Moment hierarchy for the spin-1/2 Heisenberg model on the stacked Lieb lattice, J = (0.5, −1, 0.2)

Spins 1/2 sit on the infinite stacked Lieb lattice (identical layers directly above each other). Its 3D cell has three sites (A, B1, B2), and B1(0,1,0) is B1 shifted by (0,1,0) cells. Each cell's seven bonds form three symmetry classes:
class 1, J₁ = 0.5: A–B1, A–B1(0,1,0), A–B2, A–B2(1,0,0) (in a layer, making sheets)
class 2, J₂ = −1: A–A(0,0,1) (between layers, making chains)
class 3, J₃ = 0.2: B1–B1(0,0,1), B2–B2(0,0,1) (between layers, making chains)
H = Σ J Sᵢ·Sⱼ counts each bond once, with ħ = 1. Bound the ground-state energy per site, e.

Bounds and proved ranges are rounded outwards (lower ends down, upper ends up). Gaps and percentages come from the printed numbers.

Let c₁, c₂, c₃ be the means of ⟨S·S⟩ over each class. Then e = (2/3)c₁ − (1/3)c₂ + (2/15)c₃. Adding angular momenta shows −c₂ ≥ −1/4 on a bond, 4c₁ ≥ −3/2 on a four-arm star (A, B1, B2, B1(0,1,0), B2(1,0,0)) and 2c₁ + 2c₃ ≥ −3/2 on a four-arm star (B1, A, A(0,−1,0), B1(0,0,1), B1(0,0,−1)). Multiplying by 1/3, 2/15 and 1/15 and summing gives e ≥ −0.3834.

Any state bounds e from above. These repeat a unit along the given cell vectors, perhaps with commuting or disjoint gates on top, so that interval arithmetic can evaluate them on the infinite lattice.
optimized unit | repeated by | e ≤
six unentangled spins | (1,0,0) (0,1,0) (0,0,2) | −0.2182
six spins with 14 commuting gates exp(−iθSᶻSᶻ), one a bond, in local axes | (1,0,0) (0,1,0) (0,0,2) | −0.2602
two 12-site clusters | (1,0,2) (1,0,−2) (0,2,0) | −0.2511
two 12-site clusters joined by five 4-site and one 2-site gate | (1,0,2) (1,0,−2) (0,2,0) | −0.2626

The matrix ⟨P†Q⟩ over any list of operators is positive semidefinite in every state. A ground state averaged over symmetries keeps its energy, so entries can be equated under translations and 16 point operations, and many vanish or coincide by spin symmetries and time reversal. Optimizing over the remaining entries, or moments, is a semidefinite program, whose dual certificate is verified in interval arithmetic. Lists are centred on A and B1, with 1 included, and reach is the sum of an operator's sites' distances from the centre, in bonds. For example, with A, B1, A(0,0,1) as sites 0 to 2, the matrix's real part, summed over components, includes
P \ Q | S₀ | S₁ | S₂ | iS₀×S₁ | iS₀×S₂
S₀ | 3/4 | c₁ | c₂ | −c₁ | −c₂
S₁ | c₁ | 3/4 | ⟨S₁·S₂⟩ | c₁ | 0
S₂ | c₂ | ⟨S₁·S₂⟩ | 3/4 | 0 | c₂
iS₀×S₁ | −c₁ | c₁ | 0 | 3/8 − (1/2)c₁ | (1/2)⟨S₁·S₂⟩
iS₀×S₂ | −c₂ | 0 | c₂ | (1/2)⟨S₁·S₂⟩ | 3/8 − (1/2)c₂

rung | operators added (how many at each centre) | moments | e ≥ | relative gap to −0.2626 | uncertified c₁, c₂, c₃ | seconds
1 | Sᵢ to reach 1 (7+5) | 9 | −0.6548 | 149% | −0.70, 0.70, 0.35 | <0.1
2 | Sᵢ to reach 3 (51+41) | 73 | −0.6548 | 149% | −0.70, 0.70, 0.35 | <0.1
3 | Sᵢ·Sⱼ on bonds to reach 3 (28+20) | 118 | −0.4031 | 54% | −0.48, 0.21, −0.09 | <0.1
4 | Sᵢ×Sⱼ on bonds to reach 5 (74+60) | 429 | −0.3023 | 15% | −0.34, 0.19, −0.07 | 0.3
5 | rank-2 SᵢSⱼ on bonds to reach 3 (28+20) | 429 | −0.3023 | 15% | −0.34, 0.19, −0.07 | 0.3
6 | products of spins two steps apart to reach 2 (87+54) | 941 | −0.2851 | 8.6% | −0.32, 0.16, −0.15 | 1
7 | three-spin products to reach 3 (148+88) | 1253 | −0.2814 | 7.2% | −0.32, 0.15, −0.14 | 2
8 | Sᵢ to reach 4 (101+87); Sᵢ×Sⱼ on bonds to reach 7 (168+136); products of spins two steps apart to reach 4 (321+252) | 4329 | −0.2785 | 6.1% | −0.32, 0.15, −0.12 | 33
Rank 2 is the symmetric traceless part of the tensor product, and pairs two steps apart get all three products. Three-spin products live on connected triples, as Sᵢ(Sⱼ·Sₖ) and Sᵢ·(Sⱼ×Sₖ). The levels of a four-arm star require 4c₁ ≥ −1.5, but rungs 1, 2 and 3 have −2.80, −2.80 and −1.92. Rung 4 has −1.36.

Starting from rung 7's −0.2814, each group of operators is either dropped or extended by one shell, and the extensions' gains were used to choose rung 8:
operators | e ≥ if dropped | next reach (how many) | moments | e ≥ if extended
Sᵢ | −0.2858 | 4 (101+87) | 1790 | −0.2809
Sᵢ·Sⱼ on bonds | −0.2814 | 5 (74+60) | 1494 | −0.2813
Sᵢ×Sⱼ on bonds | −0.2881 | 7 (168+136) | 2074 | −0.2805
rank-2 SᵢSⱼ on bonds | −0.2814 | 5 (74+60) | 1494 | −0.2814
products of spins two steps apart | −0.2835 | 4 (321+252) | 2790 | −0.2795
three-spin products | −0.2851 | 4 (180+104) | 1616 | −0.2813
Dropping Sᵢ×Sⱼ on bonds costs most, 0.0067 or 36% of that rung's gap. Of the extensions that were run, that of products of spins two steps apart gains most, 0.0019 or 10% of that rung's gap. Adding Sᵢ·Sⱼ on bonds gained 0.2517 at first, but none of that is lost by dropping them now.

Rung 8 raises the −0.3834 worked out above to −0.2785, with a separate certificate that isn't printed. So −0.2785 ≤ e ≤ −0.2626, which is 0.0444 to 0.0603 below the unentangled state's −0.2182. Diagonalizing 18 sites with periods (1,1,0) (1,−1,0) (0,0,3) gives an uncertified −0.2763. Minimizing and maximizing a mean under rung 7 and e ≤ −0.2626 bounds it too.
symmetry-averaged mean | rung 8, uncertified | best trial state | proved range
c₁ | −0.319 | −0.332 | −0.361 to −0.232
c₂ | 0.150 | 0.166 | −0.016 to 0.240
c₃ | −0.120 | 0.107 | −0.344 to 0.243
S·S on A–B1(0,0,1) (2 steps) | −0.063 | not run | −0.261 to 0.131
S·S on A–A(1,0,0) (2 steps) | 0.176 | not run | ≥ −0.029
S·S on A–B1(1,0,0) (3 steps) | −0.161 | not run | −0.292 to 0.116
S·S on A–A(1,0,1) (3 steps) | 0.115 | not run | not run
S·S on A–B1(1,0,1) (4 steps) | −0.051 | not run | not run

At other values of J₃, rung 7 and a state with commuting gates, its repeating unit and angles chosen afresh for each row, give these bounds, beside the rung's uncertified means:
J₃ | e ≥ | e ≤ | relative gap | c₁ | c₂ | c₃ | S·S on A–B1(0,0,1)
−0.4 | −0.3615 | −0.3498 | 3.3% | −0.34 | 0.22 | 0.23 | −0.24
−0.2 | −0.3304 | −0.3192 | 3.5% | −0.34 | 0.22 | 0.23 | −0.24
0 | −0.2997 | −0.2891 | 3.7% | −0.34 | 0.21 | 0.23 | −0.23
0.4 | −0.3135 | −0.2757 | 14% | −0.30 | 0.12 | −0.29 | 0.03
0.6 | −0.3547 | −0.3138 | 13% | −0.27 | 0.12 | −0.33 | 0.05
1 | −0.4528 | −0.4060 | 12% | −0.20 | 0.15 | −0.40 | 0.06